Two-electron density-matrix bounds for SbH₂⁻ with H1–Sb–H2 at 165°, (8e, 6o)

The model geometry is C2v, with these bond lengths in Å: each Sb–H 1.74. Angle: H1–Sb–H2 90°. From there the angle H1–Sb–H2 is set to 165°. H is the Coulomb Hamiltonian of 8 electrons in the 6 natural orbitals of a ¹A₁ CASSCF/def2-TZVP (core potential on Sb) solution, with 9 inner orbitals (4 a₁, 1 a₂, 2 b₁, 2 b₂) kept full. This finite model is defined by its integrals in double precision, and its lower bounds say nothing about the continuum.

Orbitals (C2v labels; main atomic weights):
1 (a₁): on Sb; Sb 5s 78%, Sb 5p 13%
2 (b₁): Sb 5pπ
3 (b₂): σ(Sb–H); H 1s 55%, Sb 5p 44%
4 (a₁): nonbonding; Sb 5p 54%, H 1s 43%
5 (a₁): σ*(Sb–H); H 1s 49%, Sb 5p 30%
6 (b₂): σ*(Sb–H); Sb 5p 54%, H 1s 45%

The determinant Φ with occupations |222200⟩ lies at −240.3032 hartree. E is H's lowest singlet eigenvalue, in millihartree (mEh) from there, and −E will be called the correlation energy. How closely does each positivity condition bound E, and what does it forbid?

Energy bounds are rounded outwards (lower ones down, upper ones up). The gaps and percentages that follow come from the printed numbers, and are rounded down where marked ≥.

⟨H⟩ is linear in the one- and two-electron density matrices (the moments), so its minimum under conditions that every state obeys is a lower bound, here certified in interval arithmetic. The minimizing moments are called the optimum. With annihilators a, occupations n = a†a and their total N, ⟨B†B⟩ ≥ 0 for any linear combination B of monomials aa (D), a†a† (Q) or a†a (G). For aaa (T1) or a†aa (T2), the three-electron terms cancel in ⟨B†B + BB†⟩ ≥ 0. The moments are spin-invariant, and obey the sum rules ⟨X(N − 8)⟩ = ⟨XS_z⟩ = 0 for X = 1 or a†a. So the 8 electrons form 10 singlet and 18 triplet pairs, and the 4 holes 3 and 3. The 135 distinct moments fill blocks of these sizes.
operators | A₁ | A₂ | B₁ | B₂
D, Q, spin 0 | 10 | 2 | 3 | 6
D, Q, spin 1 | 4 | 2 | 3 | 6
G, spin 0 | 14 | 4 | 6 | 12
G, spin 1 | 14 | 4 | 6 | 12
T1, spin 1/2 | 23 | 12 | 13 | 22
T1, spin 3/2 | 4 | 6 | 4 | 6
T2, spin 1/2 | 72 | 36 | 40 | 68
T2, spin 3/2 | 27 | 18 | 17 | 28

H couples Φ by V = 69 mEh to a function with occupations |222020⟩ that lies Δ = 400 above it, so those two alone reach about Δ/2 − √(V² + Δ²/4) = −12. Full CI (37 ¹A₁ functions) gives a state Ψ with the leading weights |222200⟩ 0.929, |222020⟩ 0.027, |221111⟩ 0.022, |220220⟩ 0.014, |220202⟩ 0.0025, |202220⟩ 0.0017 and occupations 1.998, 1.996, 1.942, 1.919, 0.111, 0.033. Ψ proves E ≤ −49.1059 and is numerically exact, so a lower bound's gap to that is its own slack. Among cheaper upper bounds, CISD (18 functions) gives −47.71 and CISDT (29 functions) gives −48.10.

In the ladder, Pauli caps each spin orbital at one electron. An eigenvalue is the least value of a condition's mean square over B with coefficients of norm 1, and the last column has those below −10⁻⁵ of the next two conditions, at each optimum.
conditions | E ≥ | gap | gap over −E | seconds | eigenvalues
D | −3815 | 3765.8941 | 7669% | 0.03 | Q −3.0, G −12
D+Pauli | −1942 | 1892.8941 | 3855% | 0.03 | Q −1.0, G −6.0
DQ | −68.34 | 19.2341 | 39% | 0.05 | G −0.14, T1 −0.058
DG | −59.72 | 10.6141 | 22% | 0.06 | Q −0.085, T1 −0.072
DQG | −50.476 | 1.3701 | 2.8% | 0.09 | T1 −0.0023, T2 −0.0040
DQG+T1 | −49.785 | 0.6791 | 1.4% | 0.2 | T2 −0.0011
DQG+T2 | −49.1208 | 0.0149 | 0.030% | 0.4 | –
DQG+T1+T2 | −49.1208 | 0.0149 | 0.030% | 0.5 | –

D alone lets orbital 3 [σ(Sb–H)] hold 3.97 electrons, and Pauli closes 50% of the D gap.

The D+Pauli optimum violates Q, for example on orbitals 1 [on Sb], 4 [nonbonding] and 5 [σ*(Sb–H)]. Take B₁ = a†₁↑a†₅↑ and B₂ = a†₁↑a†₄↑.
rounded mean of | Ψ | D+Pauli
B₁†B₁ = (1−n₁↑)(1−n₅↑) = 1 − n₁↑ − n₅↑ + n₁↑n₅↑ | 0.000 | −0.041
B₂†B₂ = (1−n₁↑)(1−n₄↑) = 1 − n₁↑ − n₄↑ + n₁↑n₄↑ | 0.000 | −0.235
B₁†B₂ = −(1 − n₁↑)a†₄↑a₅↑ | 0.000 | −0.761
The last column's −0.235 for B₂ is already impossible, and the cross term makes it worse. For B = B₁ + B₂, ⟨B†B⟩ = −0.041 − 0.235 − 2×0.761 = −1.798, against 0.000 in Ψ. In all, Q closes 99% of the D+Pauli gap. Imposing this 2×2 block alone gives E ≥ −1872, or 3.7% of the gain from Q. All of Q on these 3 orbitals gives E ≥ −1818, or 6.6% of that gain.

The DQ optimum violates G, for example on orbitals 3 [σ(Sb–H)] and 4 [nonbonding]. Take B₁ = a†₄↑a₃↓ and B₂ = a†₃↑a₄↓.
rounded mean of | Ψ | DQ
B₁†B₁ = n₃↓(1−n₄↑) = n₃↓ − n₃↓n₄↑ | 0.029 | 0.017
B₂†B₂ = (1−n₃↑)n₄↓ = n₄↓ − n₃↑n₄↓ | 0.017 | 0.005
B₁†B₂ = a†₃↓a₄↑a†₃↑a₄↓ = −a†₃↑a†₃↓a₄↓a₄↑ | −0.021 | −0.023
In the last column the cross term's size exceeds the Cauchy–Schwarz limit √(0.017×0.005) = 0.009. For B = B₁ + B₂, ⟨B†B⟩ = 0.017 + 0.005 − 2×0.023 = −0.024, against 0.004 in Ψ. In all, G closes 93% of the DQ gap. Imposing this 2×2 block alone gives E ≥ −67.15, or 6.7% of the gain from G. All of G on these 2 orbitals gives E ≥ −67.05, or 7.2% of that gain.

The DG optimum violates Q, for example on orbitals 2 [Sb 5pπ], 4 [nonbonding] and 5 [σ*(Sb–H)]. Take B₁ = a†₅↑a†₅↓, B₂ = a†₄↑a†₄↓ and B₃ = a†₂↑a†₂↓.
rounded mean of | Ψ | DG
B₁†B₁ = (1−n₅↑)(1−n₅↓) = 1 − n₅↑ − n₅↓ + n₅↑n₅↓ | 0.933 | 0.894
B₂†B₂ = (1−n₄↑)(1−n₄↓) = 1 − n₄↑ − n₄↓ + n₄↑n₄↓ | 0.029 | 0.048
B₃†B₃ = (1−n₂↑)(1−n₂↓) = 1 − n₂↑ − n₂↓ + n₂↑n₂↓ | 0.002 | 0.022
B₁†B₂ = a₅↓a₅↑a†₄↑a†₄↓ = a†₄↑a†₄↓a₅↓a₅↑ | −0.160 | −0.180
B₁†B₃ = a₅↓a₅↑a†₂↑a†₂↓ = a†₂↑a†₂↓a₅↓a₅↑ | −0.040 | −0.125
B₂†B₃ = a₄↓a₄↑a†₂↑a†₂↓ = a†₂↑a†₂↓a₄↓a₄↑ | 0.007 | −0.053
For B = B₁ + 2B₂ + 2B₃, the last column gives ⟨B†B⟩ = 0.894 + 4×0.048 + 4×0.022 − 4×0.180 − 4×0.125 − 8×0.053 = −0.470, against 0.313 in Ψ. In all, Q closes 87% of the DG gap. Imposing this 3×3 block alone gives E ≥ −58.37, or 15% of the gain from Q. All of Q on these 3 orbitals gives E ≥ −57.01, or 29% of that gain.

The DQG optimum violates T1, for example on orbitals 3 [σ(Sb–H)], 4 [nonbonding] and 6 [σ*(Sb–H)]. Take B₁ = a₆↑a₄↓a₄↑ and B₂ = a₆↑a₃↓a₃↑ (braces are anticommutators).
rounded mean of | Ψ | DQG
{B₁†, B₁} = n₄↑n₄↓n₆↑ + (1−n₄↑)(1−n₄↓)(1−n₆↑) = 1 − n₄↑ − n₄↓ − n₆↑ + n₄↑n₄↓ + n₄↑n₆↑ + n₄↓n₆↑ | 0.0307 | 0.0340
{B₂†, B₂} = n₃↑n₃↓n₆↑ + (1−n₃↑)(1−n₃↓)(1−n₆↑) | 0.0155 | 0.0126
{B₁†, B₂} = [n₆↑ + (1−n₆↑)]a†₄↑a†₄↓a₃↓a₃↑ = a†₄↑a†₄↓a₃↓a₃↑ | 0.0212 | 0.0215
In the last column the cross term's size exceeds the Cauchy–Schwarz limit √(0.0340×0.0126) = 0.0207. For B = 2B₁ − 3B₂, ⟨B†B + BB†⟩ = 4×0.0340 + 9×0.0126 − 12×0.0215 = −0.0086, against 0.0079 in Ψ. In all, T1 closes 50% of the DQG gap. Imposing this 2×2 block alone gives E ≥ −50.439, or 5.4% of the gain from T1. All of T1 on these 3 orbitals gives E ≥ −50.437, or 5.6% of that gain.

The DQG optimum violates T2, for example on orbitals 3 [σ(Sb–H)], 4 [nonbonding] and 6 [σ*(Sb–H)]. Take B₁ = a†₃↓a₆↑a₄↑ and B₂ = a†₄↓a₆↑a₃↑.
rounded mean of | Ψ | DQG
{B₁†, B₁} = (1−n₃↓)n₄↑n₆↑ + n₃↓(1−n₄↑)(1−n₆↑) = n₃↓ − n₃↓n₄↑ − n₃↓n₆↑ + n₄↑n₆↑ | 0.0299 | 0.0335
{B₂†, B₂} = n₃↑(1−n₄↓)n₆↑ + (1−n₃↑)n₄↓(1−n₆↑) | 0.0152 | 0.0124
{B₁†, B₂} = −[n₆↑ + (1−n₆↑)]a†₄↑a†₄↓a₃↓a₃↑ = −a†₄↑a†₄↓a₃↓a₃↑ | −0.0212 | −0.0215
In the last column the cross term's size exceeds the Cauchy–Schwarz limit √(0.0335×0.0124) = 0.0204. For B = 2B₁ + 3B₂, ⟨B†B + BB†⟩ = 4×0.0335 + 9×0.0124 − 12×0.0215 = −0.0124, against 0.0020 in Ψ. In all, T2 closes 99% of the DQG gap. Imposing this 2×2 block alone gives E ≥ −50.371, or 7.7% of the gain from T2. All of T2 on these 3 orbitals gives E ≥ −50.319, or 12% of that gain.

The DQG+T1 optimum violates T2, for example on orbitals 2 [Sb 5pπ] and 4 [nonbonding]. For B = a†₂↓a₄↑a₂↑, {B†, B} = n₂↑(1−n₂↓)n₄↑ + (1−n₂↑)n₂↓(1−n₄↑) = n₂↓ − n₂↑n₂↓ + n₂↑n₄↑ − n₂↓n₄↑ has the rounded mean 0.0000 in Ψ, but −0.0003 in that optimum. In all, T2 closes 98% of the DQG+T1 gap. Imposing this inequality alone gives E ≥ −49.771, or 2.1% of the gain from T2. All of T2 on these 2 orbitals gives E ≥ −49.771, or 2.1% of that gain.

The optima's moments, here and above, are uncertified. In this selection, n with no arrow counts both spins, and S is an orbital's spin.
rounded mean of | Ψ | DQG+T1+T2 | DQG+T1 | DQG | DQ
n₁ | 1.998 | 1.998 | 1.997 | 1.996 | 1.974
n₂ | 1.996 | 1.996 | 1.994 | 1.995 | 1.987
n₃ | 1.942 | 1.942 | 1.943 | 1.944 | 1.944
n₄ | 1.919 | 1.919 | 1.917 | 1.915 | 1.920
n₅ | 0.111 | 0.111 | 0.114 | 0.115 | 0.122
n₆ | 0.033 | 0.033 | 0.034 | 0.036 | 0.053
a†₅↑a†₅↓a₄↓a₄↑ | −0.160 | −0.160 | −0.162 | −0.169 | −0.131
a†₅↑a†₅↓a₃↓a₃↑ | −0.115 | −0.115 | −0.113 | −0.109 | −0.118
a†₆↑a†₆↓a₃↓a₃↑ | −0.053 | −0.053 | −0.055 | −0.062 | −0.075
S₃·S₄ | −0.016 | −0.016 | −0.016 | −0.016 | −0.021
S₅·S₆ | −0.016 | −0.016 | −0.016 | −0.016 | −0.012

So −49.1208 ≤ E ≤ −49.1059. CISD provably holds at least 47.71/50.476 ≥ 94.5% of the correlation energy by DQG, and 47.71/49.1208 ≥ 97.1% by DQG+T1+T2.